Inner projections for two electrons on a sphere

Two electrons on the surface of a sphere in ℝ³ have H = −½(∇₁² + ∇₂²) + V, with V = 8/r along the chord r, for unit radius. For a radius of 8 bohr the energy is E/64 hartree. E is the lowest level of symmetry ¹P°, whose states are functions of r times z₁ + z₂.

Bounds are rounded outwards (lower ones down, upper ones up). Gaps come from the printed numbers.

Write the state as f(r) times the free state with orbital momenta 0 and 1. On f, H = 1 + K + V, and means ⟨…⟩ have the weight r(4 − r²) on [0, 2]. Here Krᵏ = ¼k(k + 4) rᵏ − k² rᵏ⁻², so Kr = −1/r + (5/4)r and Kr² = −4 + 3r². Its levels are 0, 3, 8, 15, … ⟨Krᵏ⟩ = 0 and ⟨r⟩ = 16/15 give ⟨r⁻¹⟩ = 4/3, ⟨r²⟩ = 4/3, ⟨r³⟩ = 64/35, ⟨r⁴⟩ = 8/3 and ⟨r⁵⟩ = 256/63.

Schwarz's inequality gives V ≥ |g⟩⟨g|/⟨g²/V⟩ for any g. Choosing g = (K − ε)f makes this weaker repulsion solvable: it lifts as many of K's levels above ε as the quadratic form G = ⟨fg⟩ + ⟨g²/V⟩ has negative directions. Try f = 1 + 8r, with Kf = −8/r + 10r and 1/V = r/8:
⟨f²⟩ = ⟨1 + 16r + 64r²⟩ = 1 + 256/15 + 256/3 = 517/5
⟨f Kf⟩ = ⟨−8/r − 64 + 10r + 80r²⟩ = −32/3 − 64 + 32/3 + 320/3 = 128/3
⟨rf²⟩ = ⟨r + 16r² + 64r³⟩ = 16/15 + 64/3 + 4096/35 = 976/7
⟨rf Kf⟩ = ⟨−8 − 64r + 10r² + 80r³⟩ = −8 − 1024/15 + 40/3 + 1024/7 = 8752/105
⟨r(Kf)²⟩ = ⟨64/r − 160r + 100r³⟩ = 256/3 − 512/3 + 1280/7 = 2048/21.
So G ≈ 54.857 − 124.24ε + 17.429ε², negative from 0.473 to 6.655. K's next level is 3, so this proves only E − 1 ≥ 3. This f has the exact cusp, so (K + V)f = 64 + 10r, with mean 7.03546 and variance 4.61. Temple's bound would need a mean below the free level 3.

At ε = 6.466, two levels must be lifted:
f = 1 + 0.53r − 0.86r²
g = −0.53/r − 3.026 − 2.76448r + 2.98076r²
⟨fg⟩ ≈ −2.296
⟨g²/V⟩ ≈ 0.9642;
f = 1 + 1.5r − 32r²
g = −1.5/r + 121.534 − 7.824r + 110.912r²
⟨fg⟩ ≈ ⟨−1.5/r + 119.284 + 222.477r − 3789.912r² + 416.736r³ − 3549.184r⁴⟩ ≈ −13401.08
⟨g²/V⟩ ≈ ⟨0.28125/r − 45.57525 + 1849.248r − 279.3125r² + 3377.547r³ − 216.9439r⁴ + 1537.684r⁵⟩ ≈ 13400.85.
G ≈ [[−1.3318, 0.0130], [0.0130, −0.23]] is negative definite, so E − 1 ≥ 6.466. Bazley's projection on 1, 2, 4, 8 and 16 of K's eigenfunctions gives 3.000, 6.4660, 6.46951, 6.46965 and 6.46982.

Building f from the first n of 1, r, r², …, with Rayleigh–Ritz in the same, encloses E − 1. Gaps are relative to V's shift of this level, about 6.47.
n | lower | upper | gap | time
2 | 6.29 | 6.79 | 7.7% | 10 ms
3 | 6.466 | 6.479 | 0.20% | 10 ms
4 | 6.469956 | 6.469989 | 0.00051% | 20 ms
6 | 6.46997551957 | 6.46997551995 | 5.9×10⁻⁹% | 20 ms
So 7.46997551957 ≤ E ≤ 7.46997551995.